Weighted cluster bounds for the t–J model on the chain at n = 2/5

Spin-½ electrons move on an infinite one-dimensional lattice, and the operators c are projected so that no site is doubly occupied. The bonds are j–(j+1). Each site has two bonds.

  H = Σ_bonds [−t T_ij + J(S_i·S_j − (1/4) n_i n_j)],

with T_ij = Σ_σ (c†_iσ c_jσ + h.c.), n_i = n_i↑ + n_i↓ and S_i the spin at i. Here t = 1 and J = 1. There are n = 2/5 electrons per site, and e is the ground-state energy per site. How well do clusters of 2 to 10 sites bound e from below?

Bounds are rounded outwards (lower ones down, upper ones up). Unless stated otherwise, gaps and percentages come from the printed numbers.

Single bonds. First write H as a sum of two-site operators h.
  1 per cell: h = −T_12 + S_1·S_2 − 0.25 n_1 n_2. With N = 0 to 2 electrons the lowest levels are 0, −1 and −1.
A bond holds N = 4/5 on average, and the cheapest mixture has N = 0 and 1, with weights 1/5 and 4/5, so e ≥ 1/5 × (0) + 4/5 × (−1) = −0.8000.

Upper bounds come from trial states. Uncorrelated sites, filled at random, have energy −0.04. A Fermi sea with one fixed spin direction on each site (a net spin of 0.20 per site) gives e ≤ −0.6054. Matrix-product states of bond dimension 16, 40 and 100 give e ≤ −0.6629, −0.6640 and −0.6642. A gap is the distance from a lower bound to −0.6642, relative to the energy −0.04 + 0.6642 = 0.6242 gained over the uncorrelated sites.

Anderson's clusters. Averaging a ground state over the lattice's symmetries keeps its energy and gives equivalent terms equal means. So if a cluster operator h has the same total coefficient, for each type of term, as one cell of H − μ Σ n_i, then e − 0.4μ = ⟨h⟩, which is at least the lowest level λ of h over all sectors of particle number and Sᶻ. Each bound has its own best μ, and a cluster's means refer to a mixture of the lowest states of h with the right density. The table gives the lower bound on e when each total is shared equally, and when the shares are optimized.
row | sites | bonds | largest sector | equal weights | optimized | gap | seconds
(a) | 0 1 2 | 2 | 6 | −0.7657 | −0.7397 | 12% | <0.1
(b) | 0 1 2 3 | 3 | 12 | −0.7394 | −0.7124 | 7.7% | <0.1
(c) | 0 1 2 3 4 | 4 | 30 | −0.7474 | −0.7124 | 7.7% | 0.1
(d) | 0 1 2 3 4 5 | 5 | 90 | −0.7119 | −0.6887 | 3.9% | 0.1
(e) | 0 1 2 3 4 5 6 | 6 | 210 | −0.7064 | −0.6823 | 2.9% | 0.2
(f) | 0 1 2 3 4 5 6 7 | 7 | 560 | −0.7018 | −0.6785 | 2.3% | 0.6
(g) | 0 1 2 3 4 5 6 7 8 | 8 | 1680 | −0.6978 | −0.6759 | 1.9% | 1
(h) | 0 1 2 3 4 5 6 7 8 9 | 9 | 4200 | −0.7002 | −0.6759 | 1.9% | 7
With equal weights (c) and (h) each lose to some smaller cluster. Optimized, (d) with 6 sites beats every equal-weight row.

Number the sites as listed, from 1. Row (a) has bonds 12 23. Its optimized weights, at μ = −1.07, round to
  h = −(T_12 + T_23)/2 + (S_1·S_2 + S_2·S_3)/2 − 0.25(n_1 n_2 + n_2 n_3)/2 + 0.45(n_1 + n_3)/2 + 0.62 n_2.
With 0, 1, 2, … electrons the lowest levels are about 0.00, −0.312, −0.312, 0.32. The proved minimum gives e ≥ −0.3117 − 1.07 × 0.4 = −0.7397.

Row (b) has bonds 12 23 34. Its optimized weights, at μ = −1.35, round to
  h = −0.61(T_12 + T_34)/2 − 0.39 T_23 + 0.68(S_1·S_2 + S_3·S_4)/2 + 0.32 S_2·S_3 − 0.19(n_1 n_2 + n_3 n_4)/2 − 0.06 n_2 n_3 + 0.44(n_1 + n_4)/2 + 0.91(n_2 + n_3)/2.
The levels are about 0.00, −0.172, −0.172, 0.06, 0.56. The proved minimum gives e ≥ −0.1724 − 1.35 × 0.4 = −0.7124.

Row (d) has bonds 12 23 34 45 56. Its optimized weights, at μ = −1.07, round to
  h = −0.24(T_12 + T_56)/2 − 0.47(T_23 + T_45)/2 − 0.29 T_34 + 0.33(S_1·S_2 + S_5·S_6)/2 + 0.45(S_2·S_3 + S_4·S_5)/2 + 0.22 S_3·S_4 − 0.04(n_1 n_2 + n_5 n_6)/2 − 0.11(n_2 n_3 + n_4 n_5)/2 − 0.1 n_3 n_4 + 0.11(n_1 + n_6)/2 + 0.39(n_2 + n_5)/2 + 0.57(n_3 + n_4)/2.
The levels are about 0.00, −0.18, −0.261, −0.260, −0.215, −0.02, 0.34. The proved minimum gives e ≥ −0.2610 − 1.07 × 0.4 = −0.6890. A separate certificate, not shown, has less rounded coefficients, and its own minimum over all particle numbers gives −0.6887.

Row (g) has bonds 12 23 34 45 56 67 78 89. In its certificate, at μ = −1.15, h is the sum over rows of the coefficient times the average of the operators.
operators | equal share | mean at equal shares (uncertified) | optimized coefficient, rounded
T_ij, total −1:
  T_12, T_89 | 1/4 | 0.63 | −0.08
  T_23, T_78 | 1/4 | 0.63 | −0.2
  T_34, T_67 | 1/4 | 0.61 | −0.32
  T_45, T_56 | 1/4 | 0.60 | −0.4
S_i·S_j, total 1:
  S_1·S_2, S_8·S_9 | 1/4 | −0.02 | 0.07
  S_2·S_3, S_7·S_8 | 1/4 | −0.09 | 0.2
  S_3·S_4, S_6·S_7 | 1/4 | −0.08 | 0.32
  S_4·S_5, S_5·S_6 | 1/4 | −0.05 | 0.41
n_i n_j, total −0.25:
  n_1 n_2, n_8 n_9 | 1/4 | 0.02 | −0.03
  n_2 n_3, n_7 n_8 | 1/4 | 0.13 | −0.05
  n_3 n_4, n_6 n_7 | 1/4 | 0.12 | −0.08
  n_4 n_5, n_5 n_6 | 1/4 | 0.10 | −0.09
n_i, total 1.15:
  n_1, n_9 | 2/9 | 0.25 | 0.05
  n_2, n_8 | 2/9 | 0.47 | 0.16
  n_3, n_7 | 2/9 | 0.44 | 0.3
  n_4, n_6 | 2/9 | 0.44 | 0.41
  n_5 | 1/9 | 0.41 | 0.23
The levels are about 0.00, −0.13, −0.199, −0.216, −0.216, −0.191, −0.14, −0.03, 0.15, 0.45. The proved minimum gives e ≥ −0.2162 − 1.15 × 0.4 = −0.6762. A separate certificate with less rounded coefficients gives −0.6759. Equal weights let ⟨n_2⟩ exceed ⟨n_1⟩ by 0.22, and the optimum brings both to about 0.40.

Reweighting (g) gains 0.0219, or 65% of its gap at equal weights. By the unrounded bounds of separate runs, reweighting only n_i gives 54% of that gain, only n_i n_j gives 47%, only S_i·S_j gives 39% and only T_ij gives 3%. Reweighting all but n_i gives 77%, all but n_i n_j gives over 99%, all but S_i·S_j gives 91% and all but T_ij gives 83%.

The gap 0.0117 of (g) splits among the terms of H by the difference of their uncertified means:
term | coefficient per site | mean in the bound | in the best trial state | part of the gap
T_ij | −1 | 0.60350 | 0.59305 | 0.0105
S_i·S_j | 1 | −0.05124 | −0.04949 | 0.0018
n_i n_j | −0.25 | 0.08436 | 0.08700 | −0.0007
These approximate parts add up to 0.0116.

Result: −0.6759 ≤ e ≤ −0.6642, a gap of 1.9%. The lower bound comes from the separate certificate for row (g). The best mean-field energy found, −0.6054, is too high by 0.0588 to 0.0705.